Two-mode Dicke model of 20 qubits with a diamagnetic term and a direct dipole coupling

N = 20 qubits with Pauli matrices X, Y, Z couple to two untruncated modes through q = a + a†, q′ = b + b† and y = ΣXᵢ/√N. In units of a's quantum,
H = a†a + 4b†b + 0.25ΣZᵢ + 0.25q² + 0.25qy + 0.4q′y − 0.1y².
Enclose the ground energy E over all spin sectors, and ⟨q²⟩.

Bounds are rounded outwards (lower ones down, upper ones up), and product states' energies are rounded up. Gaps come from the printed numbers.

With |A|² = A†A, a†a = |a − a†|²/4 + q²/4 − 1/2, so the commuting coordinates x = (q, q′, y) have the potential xᵀKx/4, with K = [2, 0, 0.5; 0, 4, 0.8; 0.5, 0.8, −0.4]. The qubits' splitting is Δ = 0.5. If their total spin were an oscillator (Holstein–Primakoff), the squared frequencies would be the eigenvalues of diag(1, 4, 0.5)(K + diag(0, 0, 0.5)), so z³ − 18.05z² + 31.495z + 2.96 = 0 and z ≈ −0.0894, 2.06, 16.1. A negative root means that ⟨X⟩ = 0 is unstable at large N, so there is no estimate. A product state with ⟨X⟩ = 0.659, and each mode in its best Gaussian state, gives E ≤ −5.0975. Ritz's method on 19866 permutation-symmetric states about ⟨X⟩ = 0 gives E ≤ −5.1732, a gain of C ≈ 0.0757.

From below, subtract |A|²/4 for one operator A on each mode and each qubit, as if the ground state were a Gaussian in x.
For a: A = (a − a†) + 1.403q − 0.003q′ + 0.343y. Its commutator leaves (1.403 − 1)/2 = 0.2015.
For b: A = 2(b − b†) − 0.006q + 1.997q′ + 0.395y. Its commutator leaves (3.994 − 4)/2 = −0.003.
For a qubit: A = −icY + 0.83(X − y/√20) + (0.171q + 0.098q′ + 0.119y)/√20. Its own X has the weight 0.83 + (0.119 − 0.83)/20 = 0.79445, so c = 0.5/0.79445 ≈ 0.62937 makes the commutator supply 0.25Z. In the sum over the group, Σ(X − y/√N)² = N − y² and its cross terms cancel, so the group costs 20(c² + 0.83²)/4 ≤ 5.4251.
Let W's rows be the linear forms in x that end each A. What is left of K is
K + diag(0, 0, 0.83²) − WᵀW = [0.002314, −0.000567, 0.000792; −0.000567, 0.002378, 0.000552; 0.000792, 0.000552, 0.001065].
That is positive semidefinite, with the nonzero pivots 0.0023, 0.0022, 5.5e-4, so E ≥ 0.2015 − 0.003 − 5.4251 = −5.2266.

With more digits, and with parts of W left out:
restriction | lower bound | gap/C | time
no x in the modes' A (adiabatic) | −7.817 | 35 | 20 ms
W diagonal | −6.704 | 20 | 20 ms
no q or q′ in the qubits' A | −5.233 | 0.79 | 20 ms
no y in the modes' A | −6.035 | 11 | 20 ms
no restriction | −5.2242 | 0.67 | 10 ms

Re-optimized squares give H + 0.05q² ≥ −5.1666 and H − 0.05q² ≥ −5.2901. Subtracting E ≤ −5.1732 and dividing shows 0.132 ≤ ⟨q²⟩ ≤ 2.338 in the ground state, where a's vacuum has 1.

With one thing changed, and C taken afresh in each row:
change | product state's ⟨X⟩ | its energy | oscillator estimate | E | gap/C
mode–qubit couplings × 0.25 | 0 | −4.89289 | −4.94063 | [−4.93293, −4.93216] | 0.020
× 0.5 | 0 | −4.8928 | −4.9792 | [−4.9603, −4.9581] | 0.034
× 0.75 | 0.379 | −4.907 | unstable | [−5.029, −5.016] | 0.12
× 1.5 | 0.872 | −6.223 | unstable | [−6.323, −6.255] | 2.1
× 2 | 0.944 | −8.315 | unstable | [−8.389, −8.336] | 2.5
each N × 4 | 0.678 | −20.845 | unstable | [−20.971, −20.894] | 1.6
each N × 20 | 0.682 | −104.842 | unstable | [−104.966, −104.888] | 1.7